Cutting a seven-site piece of the triangular lattice into fragments: lower bounds in the attractive Hubbard model

The sites, with one orbital each, lie on a triangular grid:

 1   2   3
   4   5   6
         7

The 11 nearest-neighbour bonds are 1–2–3, 4–5–6–7, 1–4, 2–4, 2–5, 3–5, 3–6 and 5–7. The Hamiltonian is H = −t Σ hᵢⱼ + U Σ nᵢ↑nᵢ↓, where hᵢⱼ = Σσ (c†ᵢσ cⱼσ + h.c.) hops along a bond. Here t = 1 and U = −6, so energies are in units of t.

We bound E₀, the lowest energy of this finite lattice model with four electrons, using interacting pieces of at most six sites.

Bounds are rounded outwards (lower ones down, upper ones up). Gaps and percentages come from the printed numbers.

From above, the best determinant found gives −14.864 and a Lanczos vector of spin 0 over 441 determinants gives E₀ ≤ −16.100, with a hopping energy of −7.46. For a lower bound, put xᵢ = nᵢ − 1 and qᵢ = xᵢ²/2. Since Σxᵢ = −3, the on-site terms equal −6Σqᵢ + 9, and any multiple μ(Σxᵢ + 3) can be subtracted. If H is cut into pieces, E₀ is at least the sum of their lowest eigenvalues, each taken over all electron numbers N and spins S (Anderson's bound).

Start with the triangles. Each term is shared equally among those of the five pieces that contain it. Here μ = −1.2, which leaves a constant of 12.6.

piece | how many | N, S | energy ≥
−(h₁₂ + h₁₄) − 0.5h₂₄ − 6q₁ − 2q₂ − 3q₄ + 1.2x₁ + 0.4x₂ + 0.6x₄ | 1 | 2, 0 | −7.925
−h₂₃ − 0.5(h₂₅ + h₃₅) − 2q₂ − 3q₃ − 1.5q₅ + 0.4x₂ + 0.6x₃ + 0.3x₅ | 1 | 2, 0 | −5.239
−0.5(h₂₄ + h₂₅) − h₄₅ − 2q₂ − 3q₄ − 1.5q₅ + 0.4x₂ + 0.6x₄ + 0.3x₅ | 1 | 2, 0 | −5.331
−0.5(h₃₅ + h₅₆) − h₃₆ − 3(q₃ + q₆) − 1.5q₅ + 0.6(x₃ + x₆) + 0.3x₅ | 1 | 2, 0 | −5.643
−0.5h₅₆ − (h₅₇ + h₆₇) − 1.5q₅ − 3q₆ − 6q₇ + 0.3x₅ + 0.6x₆ + 1.2x₇ | 1 | 2, 0 | −7.756

So E₀ ≥ 12.6 − 7.925 − 5.239 − 5.331 − 5.643 − 7.756 = −19.294. The pieces' ground states disagree: ⟨h₂₄⟩ is 0.75 in {2, 4, 5} but 1.24 in {1, 2, 4} (the trial state has 0.92), and ⟨q₂⟩ is 0.350 in {2, 3, 5} but 0.414 in {2, 4, 5} (the trial state has 0.404). Moving a little of a term to the piece where it contributes the higher energy raises the sum.

The next table tunes the shares, then adds a free-electron piece that spans the whole graph (its minimum is −Σ|one-electron levels|), and then lets overlapping pieces trade terms Sᵢ·Sⱼ, xᵢxⱼ and longer hops that cancel in the sum. Each entry has its own tuned μ. A piece that lies inside a larger one is dropped.

pieces | how many | sites in each | equal | tuned | free piece | trades | gap/hopping energy | seconds
bonds | 11 | 2 | −21.765 | −20.519 | −19.226 | −19.226 | 42% | 1.7
stars (a site and its neighbours) | 2 | 5–6 | −16.566 | −16.182 | −16.182 | −16.141 | 0.55% | 2.7
connected triples | 17 | 3 | −20.454 | −18.832 | −18.287 | −17.549 | 19% | 4.4
triangles | 5 | 3 | −19.291 | −18.857 | −18.296 | −18.296 | 29% | 0.5
connected sets of four | 21 | 4 | −18.945 | −17.222 | −17.210 | −16.902 | 11% | 9.8
fused triangles (joined in pairs where they share a bond) | 4 | 4 | −17.637 | −17.236 | −17.216 | −17.046 | 13% | 1

For the stars, the three steps remove 82%, 0% and 9% of the equal shares' gap.

Here is a whole certificate on the stars, with the shares from the column “trades” rounded. Here μ = −0.25, which leaves a constant of 9.75. One piece is left with no terms. A piece's slack is its mean in the trial state less its bound.

piece | copies | N, S | energy ≥ | slack
−(h₁₂ + h₁₄) − 0.51h₂₃ − 0.5(h₂₄ + h₄₅) − 0.46h₂₅ + 0.01h₃₄ − 0.34h₃₅ − 6q₁ − 5.55q₂ − 0.4q₃ − 5.57q₄ − 0.06q₅ + 0.25x₁ + 0.2x₂ + 0.1x₃ + 0.24x₄ − 0.06x₅ + 0.03x₂x₃ + 0.15x₂x₄ − 0.02x₂x₅ + 0.06x₃x₄ − 0.06x₃x₅ + 0.1S₂·S₃ + 2.82S₂·S₄ − 0.11S₂·S₅ − 1.84S₃·S₅ − 0.24S₄·S₅ | 1 | 5, 1/2 | −10.766 | 0.031
−0.49h₂₃ − 0.5(h₂₄ + h₄₅) − 0.54h₂₅ − 0.01h₃₄ − 0.66h₃₅ − (h₃₆ + h₅₆ + h₅₇ + h₆₇) − 0.45q₂ − 5.6q₃ − 0.43q₄ − 5.94q₅ − 6(q₆ + q₇) + 0.05x₂ + 0.15x₃ + 0.01x₄ + 0.31x₅ + 0.25(x₆ + x₇) − 0.03x₂x₃ − 0.15x₂x₄ + 0.02x₂x₅ − 0.06x₃x₄ + 0.06x₃x₅ − 0.1S₂·S₃ − 2.82S₂·S₄ + 0.11S₂·S₅ + 1.84S₃·S₅ + 0.24S₄·S₅ | 1 | 5, 1/2 | −15.137 | 0.022

So E₀ ≥ 9.75 − 10.766 − 15.137 = −16.153. The slacks add up to 0.053, which is this certificate's gap, and 58% of that lies in the piece on {1, 2, 3, 4, 5}. The best entry in the table of all the cuts gives −16.141 ≤ E₀ ≤ −16.100.